Glauber dynamics of a lattice gas on the body-centred cubic lattice

Every site of the body-centred cubic lattice (each site has 8 neighbours) has a particle (●) or none (○). A configuration's weight has a factor 1/4 per bond with both ends occupied and 1/8 per particle. At rate 1 each site is redrawn given the rest. Bound the generator's least nonzero decay rate Δ, for all large periodic systems whose sides are multiples of 6 cells.

All bounds and ranges are rounded outwards (lower limits down, upper ones up). The percentage width comes from the printed bounds.

Dobrushin's bound. A one-site difference between two coupled copies heals at rate 1. It spreads to a neighbour no faster than its influence, the total variation by which it changes that neighbour's law. So Δ ≥ 1 − Σ influence. Throughout, outside neighbours are treated as independent, even if shared or adjacent, which only adds cases. A site's law, as one neighbour (the partner) changes, with one row for each value of its odds:
other neighbours | odds ●:○ without the partner | P(●) if the partner is ●, ○ | influence (decimals rounded up)
●●●●●●● | 1:131072 | 1/524289, 1/131073 | 0.0000058
●●●●●●○ | 1:32768 | 1/131073, 1/32769 | 0.000023
●●●●●○○ | 1:8192 | 1/32769, 1/8193 | 0.000092
●●●●○○○ | 1:2048 | 1/8193, 1/2049 | 0.00037
●●●○○○○ | 1:512 | 1/2049, 1/513 | 0.0015
●●○○○○○ | 1:128 | 1/513, 1/129 | 128/22059
●○○○○○○ | 1:32 | 1/129, 1/33 | 32/1419
○○○○○○○ | 1:8 | 1/33, 1/9 | 8/99
Here 1 − (8·8/99) gives Δ ≥ 35/99.

Pairs. Minus the generator is a sum H of projectors hₓ = 1 − (conditional average over site x), which commute unless adjacent, so H² ≥ H + Σ{h,h′} over bonds. Also {h,h′} ≥ −c(h + h′), with c the two sites' maximal correlation given the rest. The largest distinct values:
their odds without each other | joint weights | c²
1:8, 1:8 | [[1,32], [32,256]] | 768²/(33·288·33·288) = 64/9801
So the largest c equals the largest influence, and this gains nothing on Dobrushin.

The coefficient of h may depend on the other sites, which h leaves alone. An exact check shows {h,h′} + ah + a′h′ ≥ 0 with these a, listed by the site's odds without its partner, for partner ●, ○:
1:131072 → −0.106, 5.279; 1:32768 → −0.758, 2.29; 1:8192 → −0.755, 1.273; 1:2048 → −0.734, 0.068; 1:512 → 0.067, 0.002; 1:128 → 0.184, 0.006; 1:32 → 0.262, 0.021; 1:8 → 0.412, 0.07
Over its bonds, a site's a add up, for example, to −8·0.106 = −0.848 amid ●●●●●●●●; 5.279 − 7·0.758 = −0.027 amid ●●●●●●●○; 2·2.29 − 6·0.755 = 0.05 amid ●●●●●●○○; 3·1.273 − 5·0.734 = 0.149 amid ●●●●●○○○; 5·0.002 + 3·0.184 = 0.562 amid ●●●○○○○○; 6·0.006 + 2·0.262 = 0.56 amid ●●○○○○○○; 7·0.021 + 0.412 = 0.559 amid ●○○○○○○○; 8·0.07 = 0.56 amid ○○○○○○○○. The largest possible sum is 0.562, so Δ ≥ 0.438.

Clusters. A semidefinite program shares the products in H² among the bonds and the connected sets of k sites, so that each set's Σb{h,h′} + Σah is ≥ 0 for every boundary. Then Δ ≥ 1 − Σa, summed over the sets that contain a site.
k | shapes | boundary cases | Δ ≥ (each a constant) | Δ ≥ (each a depends on the neighbours) | unknowns in the latter | seconds
2 | 1 | 36 | 0.353 | 0.443 | 16 | 0.05
3 | 1 | 288 | 0.378 | 0.459 | 55 | 0.8
4 | 3 | 2758 | 0.401 | 0.470 | 129 | 41
Without the positive products of non-neighbours, k = 4 gives 0.451.

Upper bound. Δ ≤ ⟨H²⟩/⟨H⟩ for any test function. Take Σεₓuₓ, with u = 1, 0 on ●, ○ and ε alternating in sign. With dₓ = hₓuₓ, the ratio is 1 + 2Σ_bonds Re(ε*ε′)⟨dd′⟩/Σ_sites |ε|²⟨d²⟩. Each average lies between its extremes over all boundary conditions of a surrounding patch:
patch | ⟨d²⟩ | ⟨dd′⟩ | Δ ≤
16 sites (0.1 s) | 0.0532 to 0.0985 | 0.00271 to 0.00739 | 0.780
20 sites (2 s) | 0.0532 to 0.0967 | 0.00271 to 0.00736 | 0.776
Per cell, the last is 1 + (−8·0.00271)/(0.0967). So 0.470 ≤ Δ ≤ 0.776, a width of 39% of the upper bound.